Width of the third band of the optical superlattice 4 cos 2x + 5 cos 4x − 5 cos 6x

An atom on the infinite line has H = −d²/dx² + V with V = 4 cos 2x + 5 cos 4x − 5 cos 6x, of period π, in recoil units. Bound the width of band 3, counting the lowest as 1.

Bounds are rounded outwards (lower ones down, upper ones up). Percentages, and bounds on the width for this V, come from the printed numbers.

V is even, so by Floquet theory gap n lies between the levels aₙ and bₙ that grow out of cos nx and sin nx. Band 3 runs from max(a₂, b₂) to min(a₃, b₃), and bounding all four as below shows that these are a₂ and a₃. Subdividing the period proves V ≥ v = −9.74, against −14 from the amplitudes alone.

a₂ is the second level among 1, cos 2x, cos 4x, …, where
V × 1 = 4 cos 2x + 5 cos 4x − 5 cos 6x
V cos 2x = 2 + 2.5 cos 2x − 0.5 cos 4x + 2.5 cos 6x − 2.5 cos 8x
V cos 4x = 2.5 − 0.5 cos 2x + 2 cos 6x + 2.5 cos 8x − 2.5 cos 10x
Twice the mean of f(H − E)g, for f and g up to cos 4x, is the matrix

  [−2E, 4, 5]
  [4, 6.5 − E, −0.5]
  [5, −0.5, 16 − E]

At E = 7.5 its pivots in Gaussian elimination (exact in sign) are −15.0, 0.0667 and −0.250. As two are negative, min–max gives a₂ < 7.5. On the omitted waves H − E ≥ q² + v − E, where q ≥ 6 is the wave number. So the Schur complement is at least the matrix minus Σ uuᵀ/(q² + v − E), with u each wave's column of couplings. For the lower bound take E = 7.3:

omitted | u | denominator
cos 6x | (−5, 2.5, 2) | 36 − 9.74 − 7.3 = 18.96
cos 8x | (0, −2.5, 2.5) | 64 − 9.74 − 7.3 = 46.96
cos 10x | (0, 0, −2.5) | 100 − 9.74 − 7.3 = 82.96

The entries that change are
(1, 1): −14.6 − 25/18.96 ≈ −15.91857
(1, 2): 4 + 12.5/18.96 ≈ 4.65928
(1, 3): 5 + 10/18.96 ≈ 5.52743
(2, 2): −0.8 − 6.25/18.96 − 6.25/46.96 ≈ −1.26273
(2, 3): −0.5 − 5/18.96 + 6.25/46.96 ≈ −0.63062
(3, 3): 8.7 − 4/18.96 − 6.25/46.96 − 6.25/82.96 ≈ 8.28060

The pivots become −15.9, 0.101 and 0.552. As only one is negative, a₂ ≥ 7.3.

a₃ is the second level among cos x, cos 3x, cos 5x, …, where
V cos x = 2 cos x + 4.5 cos 3x − 2.5 cos 7x
V cos 3x = 4.5 cos x − 2.5 cos 3x + 2 cos 5x + 2.5 cos 7x − 2.5 cos 9x
V cos 5x = 2 cos 3x + 2 cos 7x + 2.5 cos 9x − 2.5 cos 11x
Up to cos 5x the matrix is

  [3 − E, 4.5, 0]
  [4.5, 6.5 − E, 2]
  [0, 2, 25 − E]

At E = 9.41 its pivots are −6.41, 0.249 and −0.466. As two are negative, a₃ < 9.41. For the lower bound take E = 9.31:

omitted | u | denominator
cos 7x | (−2.5, 2.5, 2) | 49 − 9.74 − 9.31 = 29.95
cos 9x | (0, −2.5, 2.5) | 81 − 9.74 − 9.31 = 61.95
cos 11x | (0, 0, −2.5) | 121 − 9.74 − 9.31 = 101.95

The entries that change are
(1, 1): −6.31 − 6.25/29.95 ≈ −6.51868
(1, 2): 4.5 + 6.25/29.95 ≈ 4.70868
(1, 3): 0 + 5/29.95 ≈ 0.16694
(2, 2): −2.81 − 6.25/29.95 − 6.25/61.95 ≈ −3.11957
(2, 3): 2 − 5/29.95 + 6.25/61.95 ≈ 1.93394
(3, 3): 15.69 − 4/29.95 − 6.25/61.95 − 6.25/101.95 ≈ 15.39425

The pivots become −6.52, 0.282 and 0.413. As only one is negative, a₃ ≥ 9.31.

So 1.81 ≤ a₃ − a₂ ≤ 2.11. With other numbers of waves in each sector:

waves | a₂ | a₃ | uncertainty/width | time
2 | [6.2, 7.6] | [9.07, 9.58] | 96% | 3 ms
3 | [7.30, 7.50] | [9.314, 9.406] | 15% | 3 ms
4 | [7.31, 7.47] | [9.314, 9.402] | 12% | 3 ms
5 | [7.3383, 7.3394] | [9.3258, 9.3269] | 0.11% | 6 ms
6 | [7.33844, 7.33887] | [9.32593, 9.32605] | 0.028% | 6 ms
7 | [7.338468, 7.338558] | [9.325938, 9.325977] | 0.0065% | 2 ms
8 | [7.33847332, 7.33847348] | [9.32593970, 9.32593987] | 1.7×10⁻⁵% | 6 ms

The width therefore lies in [1.98746622, 1.98746655], about 40% of the free value 9 − 4.

A band's Wannier function is centred on x = 0 if its two edges have the same parity, and on π/2 otherwise (Kohn, Zak). Certified with up to 24 waves, and rounded outwards:

band | bottom | top | centre
1 | a₀ ≥ −2.29 | b₁ ≤ −2.12 | π/2
2 | a₁ ≥ −0.40 | b₂ ≤ −0.04 | π/2
3 | a₂ ≥ 7.33 | a₃ ≤ 9.33 | 0
4 | b₃ ≥ 11.03 | a₄ ≤ 16.48 | π/2
5 | b₄ ≥ 16.78 | a₅ ≤ 24.88 | π/2

Changing one amplitude:

amplitude of cos 6x | width of band 3
5 | [1.35, 1.36]
0 | [2.18, 2.19]
−2.5 | [2.83, 2.84]
−5 | [1.98, 1.99]
−10 | [0.771, 0.772]
−15 | [0.269, 0.270]